Rydberg blockade on an 18-site patch of the maple-leaf lattice, at detuning Δ = 1

18 atoms sit on a triangular grid of spacing 1 (dots are empty):
   1   .   .   .   .
 2   .   .   .   .
   3   4   5   .   .
 6   7   8   .   .
   .   9  10  11   .
12  13  14  15  16
   .   .   .  17  18
A radius of 1.3 blockades 30 pairs. No such pair may be doubly excited. In units of half the Rabi frequency, H = −Σ σˣᵢ − Δk on the allowed configurations, where k counts excited atoms and Δ = 1. Bound the lowest energy E₀.

Bounds, including those on Hψ/ψ, ⟨k⟩ and the cliques' levels, are rounded outwards (lower ones down, upper ones up). Widths come from the printed bounds.

Keeping the blockade only inside the cliques {1,2}, {3,6,7}, {4,5,8}, {9,13,14}, {10,11,15}, {12}, {16,17,18} enlarges the space, which can only lower the energy. Each clique is then a superatom whose drive grows as √size, with lowest level −(1 + √(1 + 4×3))/2 > −2.303, −(1 + √(1 + 4×2))/2 = −2 and −(1 + √(1 + 4×1))/2 > −1.619, so E₀ ≥ −5×2.303 − 2 − 1.619 = −15.134.

Off-diagonal elements are ≤ 0, so E₀ ≥ min Hψ/ψ for any ψ > 0 (Barta). The N(k) configurations with k excitations leave at most F(k) atoms free to be excited. Take ψ = 0.82ᵏ. Then Hψ/ψ (last column) is lowest for an excited set that leaves the most free:
k | N | such a set | its free atoms | F | −k/0.82 − k − 0.82F ≥
0 | 1 | {} | {1…18} | 18 | −14.76
1 | 18 | {1} | {3…18} | 16 | −15.34
2 | 123 | {1,12} | {3…11,14…18} | 14 | −15.92
3 | 410 | {1,5,12} | {3,6,7,9,10,11,14…18} | 11 | −15.68
4 | 714 | {1,3,5,12} | {9,10,11,14…18} | 8 | −15.44
5 | 641 | {1,11,12,14,17} | {3…8} | 6 | −16.02
6 | 266 | {1,5,11,12,14,17} | {3,6,7} | 3 | −15.78
7 | 35 | {1,3,5,9,11,12,17} | {} | 0 | −15.54
So this ψ gives E₀ ≥ −16.02. From above, ψ = 0.9ᵏ weights the rows by N×0.81ᵏ ≈ 1, 14.6, 80.7, 218, 307, 224, 75.1, 8.01. The unrounded weights give ⟨k⟩ ≥ 3.968, so E₀ ≤ −(1 + 2/0.9)⟨k⟩ ≤ −12.78.

Now let ψ be any function of k. Barta gives E₀ ≥ −15.74 if every ratio r(k) = ψ(k+1)/ψ(k) has F(k)r(k) ≤ 15.74 − k − k/r(k−1). Rounding each down:
  r(0) = 15.74/18 → 0.874
  r(1) = (15.74 − 1 − 1/0.874)/16 → 0.849
  r(2) = (15.74 − 2 − 2/0.849)/14 → 0.813
  r(3) = (15.74 − 3 − 3/0.813)/11 → 0.822
  r(4) = (15.74 − 4 − 4/0.822)/8 → 0.859
  r(5) = (15.74 − 5 − 5/0.859)/6 → 0.819
  r(6) = (15.74 − 6 − 6/0.819)/3 → 0.804
and finally 15.74 − 7 − 7/0.804 ≈ 0.034 ≥ 0. This is a tridiagonal eigenproblem with squared off-diagonals (k+1)F(k) = 18, 32, 42, 44, 40, 36, 21. Rayleigh's upper bound replaces F(k) by its mean (k+1)N(k+1)/N(k), giving 18, 2²×123/18 ≈ 27.3, 3²×410/123 ≈ 30.0, 4²×714/410 ≈ 27.9, 5²×641/714 ≈ 22.4, 6²×266/641 ≈ 14.9, 7²×35/266 ≈ 6.45.

Barta's and Rayleigh's bounds, each optimized separately, with parameters counted after symmetry and widths relative to the 6.459 that driving provably gains below −7:
  ψ(k), from the two tridiagonal eigenvalues (7 parameters): [−15.7345, −12.8246], 45%
  a factor per excited atom (18 parameters, 0.1 s): [−14.8289, −13.4070], 22%
  × a function of k (24 parameters, 0.2 s): [−14.5959, −13.4112], 18%
  × a factor per free atom (37 parameters, 0.7 s): [−13.7444, −13.4540], 4.5%
  × pair factors at distance 2 in the blockade graph (66 parameters, 3 s): [−13.6261, −13.4558], 2.6%
  eigenvector (all 2208 configurations): [−13.4591, −13.4590]

Eigenvectors also give E₀ ≥ −12.3885 at Δ = 0.75 and −14.6171 at 1.25. By concavity in Δ, the ground state's ⟨k⟩ lies between 4(13.459 − 12.3885) = 4.282 and 4(14.6171 − 13.459) = 4.6324.